Glauber dynamics of a lattice gas on the anisotropic honeycomb lattice

Every site of the anisotropic honeycomb lattice (each site has 2 zigzag bonds and 1 vertical bond) has a particle (●) or none (○). A configuration's weight has a factor 1/3 per zigzag bond with both ends occupied, 1/4 per vertical bond with both ends occupied and 2/3 per particle. At rate 1 each site is redrawn given the rest. Bound the generator's least nonzero decay rate Δ, for all large periodic systems whose sides are multiples of 6 cells.

All bounds and ranges are rounded outwards (lower limits down, upper ones up). The percentage width comes from the printed bounds.

Dobrushin's bound. A one-site difference between two coupled copies heals at rate 1. It spreads to a neighbour no faster than its influence, the total variation by which it changes that neighbour's law. So Δ ≥ 1 − Σ influence. Throughout, outside neighbours are treated as independent, even if shared or adjacent, which only adds cases. A site's law, as one neighbour (the partner) changes, with one row for each value of its odds:
other neighbours | odds ●:○ without the partner | P(●) if the partner is ●, ○ | influence
zigzag bond:
zigzag ●, vertical ● | 1:18 | 1/55, 1/19 | 36/1045
zigzag ●, vertical ○ | 2:9 | 2/29, 2/11 | 36/319
zigzag ○, vertical ● | 1:6 | 1/19, 1/7 | 12/133
zigzag ○, vertical ○ | 2:3 | 2/11, 2/5 | 12/55
vertical bond:
zigzag ●● | 2:27 | 1/55, 2/29 | 81/1595
zigzag ●○ | 2:9 | 1/19, 2/11 | 27/209
zigzag ○○ | 2:3 | 1/7, 2/5 | 9/35
Here 1 − (2·12/55 + 1·9/35) gives Δ ≥ 118/385.

Pairs. Minus the generator is a sum H of projectors hₓ = 1 − (conditional average over site x), which commute unless adjacent, so H² ≥ H + Σ{h,h′} over bonds. Also {h,h′} ≥ −c(h + h′), with c the two sites' maximal correlation given the rest. The largest distinct values:
bond | their odds without each other | joint weights | c²
zigzag | 2:3, 2:3 | [[4,18], [18,27]] | 216²/(22·45·22·45) = 144/3025
vertical | 2:3, 2:3 | [[1,6], [6,9]] | 27²/(7·15·7·15) = 81/1225
So the largest c on each bond equals the largest influence, and this gains nothing on Dobrushin.

The coefficient of h may depend on the other sites, which h leaves alone. An exact check shows {h,h′} + ah + a′h′ ≥ 0 with these a, listed by the site's odds without its partner, for partner ●, ○:
zigzag bond: 1:18 → 0.1, 0.04; 2:9 → 0.27, 0.11; 2:3 → 0.36, 0.18; 1:6 → 0.22, 0.09
vertical bond: 2:27 → 0.39, 0.05; 2:9 → 0.33, 0.12; 2:3 → 0.41, 0.23
Over its bonds, a site's a add up to 2·0.1 + 0.39 = 0.59 amid zigzag ●●, vertical ●; 2·0.27 + 0.05 = 0.59 amid zigzag ●●, vertical ○; 0.04 + 0.22 + 0.33 = 0.59 amid zigzag ●○, vertical ●; 0.11 + 0.36 + 0.12 = 0.59 amid zigzag ●○, vertical ○; 2·0.09 + 0.41 = 0.59 amid zigzag ○○, vertical ●; 2·0.18 + 0.23 = 0.59 amid zigzag ○○, vertical ○. The largest possible sum is 0.59, so Δ ≥ 0.41.

Clusters. A semidefinite program shares the products in H² among the bonds and the connected sets of k sites, so that each set's Σb{h,h′} + Σah is ≥ 0 for every boundary. Then Δ ≥ 1 − Σa, summed over the sets that contain a site.
k | shapes | boundary cases | Δ ≥ (each a constant) | Δ ≥ (each a depends on the neighbours) | unknowns in the latter | seconds
2 | 2 | 16 | 0.306 | 0.426 | 14 | 0.02
3 | 2 | 60 | 0.376 | 0.449 | 55 | 0.09
4 | 5 | 187 | 0.436 | 0.467 | 132 | 1
5 | 8 | 698 | 0.454 | 0.472 | 345 | 32
Without the positive products of non-neighbours, k = 5 gives 0.442.

Upper bound. Δ ≤ ⟨H²⟩/⟨H⟩ for any test function. Take Σεₓuₓ, with u = 1, 0 on ●, ○ and ε alternating in sign. With dₓ = hₓuₓ, the ratio is 1 + 2Σ_bonds Re(ε*ε′)⟨dd′⟩/Σ_sites |ε|²⟨d²⟩. Each average lies between its extremes over all boundary conditions of a surrounding patch:
patch | ⟨d²⟩ | ⟨dd′⟩ zigzag | ⟨dd′⟩ vertical | Δ ≤
6 sites (0.01 s) | 0.143 to 0.212 | 0.0212 to 0.0417 | 0.026 to 0.0484 | 0.678
10 sites (0.01 s) | 0.146 to 0.179 | 0.0221 to 0.0356 | 0.027 to 0.0423 | 0.603
14 sites (0.02 s) | 0.154 to 0.177 | 0.0231 to 0.0284 | 0.0282 to 0.0339 | 0.580
20 sites (0.5 s) | 0.166 to 0.175 | 0.025 to 0.028 | 0.0303 to 0.0336 | 0.542
Per cell, the last is 1 + (−4·0.025 − 2·0.0303)/(2·0.175). So 0.472 ≤ Δ ≤ 0.542, a width of 13% of the upper bound.